Bottom of the lowest band, from local energies, in a square lattice with plane group p4gm

A particle in the infinite continuum has H = −∇² + V, where

V = 4 C₁ + C₂ − 1.5 C₃
C₁ = cos x cos y
C₂ = cos 2x + cos 2y
C₃ = sin 2x sin y − sin x sin 2y

Lengths are in units of a/2π and energies of (2πħ/a)²/2m, for a square of side a. Reciprocal vectors G = (h, j) have integer entries, and |G|² = h² + j². Bound the least energy E₀, which is measured from V's mean.

Bounds are rounded outwards (lower ones down, upper ones up). Percentages come from the printed numbers.

Term by term V ≥ −(4×1 + 1×2 + 1.5×2) = −9, and subdividing the cell proves V ≥ v = −4.31. To improve on E₀ ≥ −4.31, write H = (∇ + ∇S)†·(∇ + ∇S) + ε, with S real and periodic. Here ε = V + ∇²S − |∇S|² is the local energy of exp(−S). The first term is nonnegative and annihilates exp(−S), so min ε ≤ E₀ ≤ max ε (Barta).

Build S from C₁, C₂ and C₃. Each symmetrized wave C below has −∇²C = tC, so its coefficient in ∇Cᵢ·∇Cⱼ is that in CᵢCⱼ times (tᵢ + tⱼ − t)/2.

wave | t | size at most
C₁ | 2 | 1
C₂ | 4 | 2
C₃ | 5 | 2
C₄ = cos 2x cos 2y | 8 | 1
C₅ = cos 3x cos y + cos x cos 3y | 10 | 2
C₆ = sin 3x sin 2y − sin 2x sin 3y | 13 | 2
C₇ = cos 4x + cos 4y | 16 | 2
C₈ = sin 4x sin y − sin x sin 4y | 17 | 2
C₉ = cos 3x cos 3y | 18 | 1
C₁₀ = cos 4x cos 2y + cos 2x cos 4y | 20 | 2

C₁² = 1/4 + (1/4) C₂ + (1/4) C₄, so |∇C₁|² = 1/2 − (1/2) C₄
C₁C₂ = C₁ + (1/2) C₅, so ∇C₁·∇C₂ = 2 C₁ − C₅
C₁C₃ = −(1/4) C₃ + (1/4) C₆, so ∇C₁·∇C₃ = −(1/4) C₃ − (3/4) C₆
C₂² = 1 + 2 C₄ + (1/2) C₇, so |∇C₂|² = 4 − 2 C₇
C₂C₃ = −(1/2) C₃ − (1/2) C₆ + (1/2) C₈, so ∇C₂·∇C₃ = −C₃ + C₆ − 2 C₈
C₃² = 1/2 − (1/2) C₁ − (1/4) C₂ + (1/2) C₅ − (1/4) C₇ − (1/2) C₉ + (1/4) C₁₀, so |∇C₃|² = 5/2 − 2 C₁ − (3/4) C₂ + (3/4) C₇ + 2 C₉ − (5/4) C₁₀

For S = s₁C₁ + s₂C₂ + s₃C₃, ε has mean −0.5 s₁² − 4 s₂² − 2.5 s₃², and its terms include C₁ times 4 − 2 s₁ − 4 s₁s₂ + 2 s₃², C₂ times 1 − 4 s₂ + 0.75 s₃² and C₃ times −1.5 − 5 s₃ + 0.5 s₁s₃ + 2 s₂s₃.

The coefficients 2, 0.25 and −0.3 would make ∇²S cancel V. Tuned for a term-by-term estimate, S = 0.36 C₁ + 0.27 C₂ − 0.35 C₃ gives
ε = −0.66265 + 3.1362 C₁ + 0.011875 C₂ − 0.002 C₃ + 0.0648 C₄ + 0.1944 C₅ + 0.053925 C₇ − 0.378 C₈ − 0.245 C₉ + 0.153125 C₁₀.
The waves add up to at most 5.033 in size, so E₀ ≥ −5.70, which is no better than v.

Tuned for the true minimum, S = 0.84 C₁ + 0.13 C₂ − 0.26 C₃ gives
ε = −0.5894 + 2.0184 C₁ + 0.5307 C₂ − 0.3768 C₃ + 0.3528 C₄ + 0.2184 C₅ − 0.26 C₆ − 0.0169 C₇ − 0.1352 C₈ − 0.1352 C₉ + 0.0845 C₁₀.
Subdivision proves −1.71 ≤ ε ≤ 3.3 everywhere.

Since min ε is concave in S, it can be maximized numerically, and then proved by subdivision. The listed waves join S in order of their terms' sizes in the last ε above. The shortfall is measured from the upper end of −1.35376 ≤ E₀ ≤ −1.35375, which Ritz's method and a Schur complement give in 489 fully symmetric functions (the ground state is positive, so it has that symmetry).

waves in S | rounded coefficients of C₁, C₂, C₃ | E₀ ≥ | relative shortfall | time
C₁, C₂ and C₃ | 0.84, 0.12, −0.26 | −1.699 | 26% | 37 ms
+ C₅, C₆ | 0.90, 0.13, −0.27 | −1.650 | 22% | 39 ms
+ C₄, C₈, C₁₀ | 1.2, 0.20, −0.31 | −1.457 | 7.6% | 67 ms
+ C₇, C₉ | 1.2, 0.21, −0.31 | −1.438 | 6.2% | 0.1 s
+ 10 more from the previous row's ε | 1.3, 0.22, −0.33 | −1.375 | 1.6% | 0.6 s
+ 20 more from the previous row's ε | 1.3, 0.22, −0.34 | −1.3562 | 0.18% | 5.3 s

Add one wave to C₁, C₂ and C₃ and optimize again, for six of the seven others. C₄ with a rounded coefficient of 0.016 gives E₀ ≥ −1.665 (removing 9.8% of the shortfall), C₅ with −0.0067 gives −1.685 (4.1%), C₈ with −0.0097 gives −1.670 (8.4%), C₉ with −0.0076 gives −1.637 (18%) and C₁₀ with 0.0037 gives −1.676 (6.7%). C₆ removes little or nothing.

Second-order perturbation theory gives −4²×(1/4)/2 − 1²×1/4 − 1.5²×(1/2)/5 ≈ −2.475, which is provably too low, by about 83% of |E₀|.